Ising model on the square-octagon lattice, with J₁, J₂, J₄, W and h

The infinite square-octagon lattice consists of the integer points (x, y) with exactly one coordinate divisible by 3, with metric R² = x² + y². Each site has a spin σ = ±1, and H = Σ J σᵢσⱼ + Σ W σᵢσⱼσₖ − Σ h σᵢ, counting each pair once, with couplings labelled by symmetry class. W acts on every image of the triangle (1,0), (2,0), (0,1) (2 per site).

class | R² | example | pairs per site
1 | 1 | (1,0) to (2,0) | 1/2
2 | 2 | (1,0) to (0,1) | 1
4 | 5 | (2,0) to (0,1) | 2

Bound the ground-state energy per site, E₀, for (J₁, J₂, J₄, W, h) = (8, 3, 1, −1, 1), (3, 1, 1, 1, 2) and (3, −1, 1, 2, 1).

With spatial averages M = ⟨σ⟩, C = ⟨σᵢσⱼ⟩ and T = ⟨σᵢσⱼσₖ⟩, the energy per site is E = (1/2)J₁C₁ + J₂C₂ + 2J₄C₄ + 2WT − hM. An inequality that holds in every state of a small cluster can be averaged over all the cluster's symmetry images. That makes it a linear constraint on these moments in any configuration, periodic or not. Below, a, b, c, … are the values on a cluster's sites, in order, and brackets give the classes of their pairs. Each step adds a constraint that the last optimum violates, and minimizes E again. The steps were picked from a wider search, with the final certificate known.

For (8, 3, 1, −1, 1), E = −M + 4C₁ + 3C₂ + 2C₄ − 2T. Term by term, E ≥ −12 at the moments (M, C₁, C₂, C₄, T) = (1, −1, −1, −1, 1).
On the pair a (1,0), b (0,1) [in class 2], L₁ = ⟨(1−a)(1−b)⟩ = 1 − 2M + C₂ ≥ 0. It was −2 at the last optimum; now linear programming gives E ≥ −11 at (0, −1, −1, −1, 1).
On the triangle a (1,0), b (2,0), c (0,1) [ab in class 1; ac in 2; bc in 4], ⟨(a+b+c)²⟩ = 3 + 2C₁ + 2C₂ + 2C₄ ≥ 1, as the sum is odd, so L₂ = 1 + C₁ + C₂ + C₄ ≥ 0. It was −2; now E ≥ −7 at (0, −1, −1, 1, 1).
On (1,0), (2,0), (0,1) [ab in 1; ac in 2; bc in 4; abc in T], L₃ = ⟨(1−a)(1−b)(1−c)⟩ = 1 − 3M + C₁ + C₂ + C₄ − T ≥ 0. It was −1; now E ≥ −20/3 at (−1/3, −1, −1, 1, 1).
On (1,0), (2,0) [in class 1], L₄ = ⟨(1+a)(1+b)⟩ = 1 + 2M + C₁ ≥ 0. It was −2/3; now E ≥ −16/3 at (−1/3, −1/3, −1, 1/3, 1).
On the sites of L₁, L₅ = ⟨(1+a)(1+b)⟩ = 1 + 2M + C₂ ≥ 0. It was −2/3; now E ≥ −5 at (0, −1, −1, 1, 0).
The certificate is E + 5 = 2L₃ + 2L₄ + (1/2)L₅ + (1/2)(1 + C₂), in which no term is negative. From above, a search of periodic cells suggests σ = −1 only where 3x + y ≡ 0, 1, 5 mod 6 (8-site cell). Per cell 4 of 4, 8 of 8 and 0 of 16 pairs are antiparallel, which matches the optimum, so E₀ = −5.
Relative to the ordering energy (a uniformly random configuration’s energy minus this one’s), 5, the gap went 140%, 120%, 40%, 33%, 6.7%, 0, and dropping one constraint reopens it to 40% (L₃), 20% (L₄) or 6.7% (L₅). For general couplings the multipliers are 2J₄ + 2W on L₂, −2W on L₃, (J₁ − 4J₄)/2 on L₄, (4J₄ − J₁ − 6W − h)/2 on L₅ and (J₁ + 2J₂ − 8J₄ + 6W + h)/2 on (1 + C₂). Varying h alone, the proof holds for 0 ≤ h ≤ 2.

For (3, 1, 1, 1, 2), E = −2M + (3/2)C₁ + C₂ + 2C₄ + 2T. With L₁ to L₅, E ≥ −31/6 at (1/3, −1, 1, −1, −1).
On (2,0), (0,1) [in class 4], L₆ = ⟨(1−a)(1−b)⟩ = 1 − 2M + C₄ ≥ 0. It was −2/3; now E ≥ −9/2 at (1/3, −1, 1/3, −1/3, −1).
On the sites of L₄, L₇ = ⟨(1−a)(1−b)⟩ = 1 − 2M + C₁ ≥ 0. It was −2/3, but (0, −1, 1, −1, −1) still reaches −9/2.
On the sites of L₃, L₈ = ⟨(1+a)(1−b)(1−c)⟩ = 1 − M − C₁ − C₂ + C₄ + T ≥ 0. It was −1; now E ≥ −25/6 at (1/3, −1/3, −1/3, −1/3, −1).
On a (1,0), b (2,0), c (0,1), d (3,1), e (0,2), f (1,3), add these lines, whose means follow the arrows:
  −(a + c + d + f) − 2(b + e) → −8M
  2(ab + ce) → 4C₁
  2ac + bd + ef → 4C₂
  3(ad + ae + bc + cf) → 12C₄
  4be − 4df → 0, in a further class 5, with R² = 8
  3(abc + ace) + abd + cef → 8T
Over 2⁶ states the least sum is −12, so L₉ = 3 − 2M + C₁ + C₂ + 3C₄ + 2T ≥ 0. It was −4/3; now E ≥ −7/2 at (1/5, −3/5, −3/5, 1/5, −1).
On the sites of L₃, L₁₀ = ⟨(1−a)(1−b)(1+c)⟩ = 1 − M + C₁ − C₂ − C₄ + T ≥ 0. It was −2/5; now E ≥ −47/14 at (1/7, −3/7, −5/7, 1/7, −1).
On the sites of L₃, L₁₁ = ⟨(1−a)(1+b)(1−c)⟩ = 1 − M − C₁ + C₂ − C₄ + T ≥ 0. It was −4/7; now E ≥ −13/4 at (1/4, −1/2, −1/2, 0, −3/4).
The certificate is E + 13/4 = (9/16)L₂ + (11/16)L₉ + (7/16)L₁₀ + (3/16)L₁₁. Take σ = −1 only where 2x + 3y ≡ 0, 2 mod 6 (8-site cell). Per cell 3 of 4, 6 of 8 and 8 of 16 pairs are antiparallel, which matches the optimum, so E₀ = −13/4.
Relative to the ordering energy, 13/4, the gap went 59%, 38%, 38%, 28%, 7.7%, 3.3%, 0, and dropping one constraint reopens it to 14% (L₂), 28% (L₉), 7.7% (L₁₀) or 3.3% (L₁₁). For general couplings the multipliers are (5J₁ + 10J₂ − 8J₄ + 2W − 5h)/16 on L₂, (h − 2W)/2 on L₇, (8J₄ + 6W + h − J₁ − 2J₂)/16 on L₉, (3J₁ − 2J₂ − 8J₄ + 14W − 3h)/16 on L₁₀ and (6J₂ + 6W + h − J₁ − 8J₄)/16 on L₁₁. Varying h alone, the proof holds for 2 ≤ h ≤ 19/5.

For (3, −1, 1, 2, 1), E = −M + (3/2)C₁ − C₂ + 2C₄ + 4T. With L₁ to L₁₁, E ≥ −123/22 at (−3/11, −5/11, 3/11, −5/11, −1).
On the sites of L₃, L₁₂ = ⟨(1+a)(1+b)(1+c)⟩ = 1 + 3M + C₁ + C₂ + C₄ + T ≥ 0. It was −16/11; now E ≥ −9/2 at (1/7, −1/7, −1/7, −1/7, −1).
The certificate is E + 9/2 = L₈ + (1/2)L₉ + (5/4)L₁₀ + (3/4)L₁₂. Take σ = −1 only where x + y ≡ 0 mod 2 (8-site cell). Per cell 4 of 4, 0 of 8 and 16 of 16 pairs are antiparallel, and the moments are (0, −1, 1, −1, 0), so E₀ = −9/2.
Relative to the ordering energy, 9/2, the gap went 24%, 0, and dropping one constraint reopens it to 40% (L₈), 15% (L₉), 44% (L₁₀) or 24% (L₁₂). The simpler choice of σ = −1 only where x ≡ 2 mod 3 (4-site cell) has moments (1/2, 0, 0, 0, −1/2), so the certificate's nonzero terms are L₉ = 1 and L₁₂ = 2, and it lies (1/2)·1 + (3/4)·2 = 2 above the lower bound.

The searches whose results were kept took 0.7 s.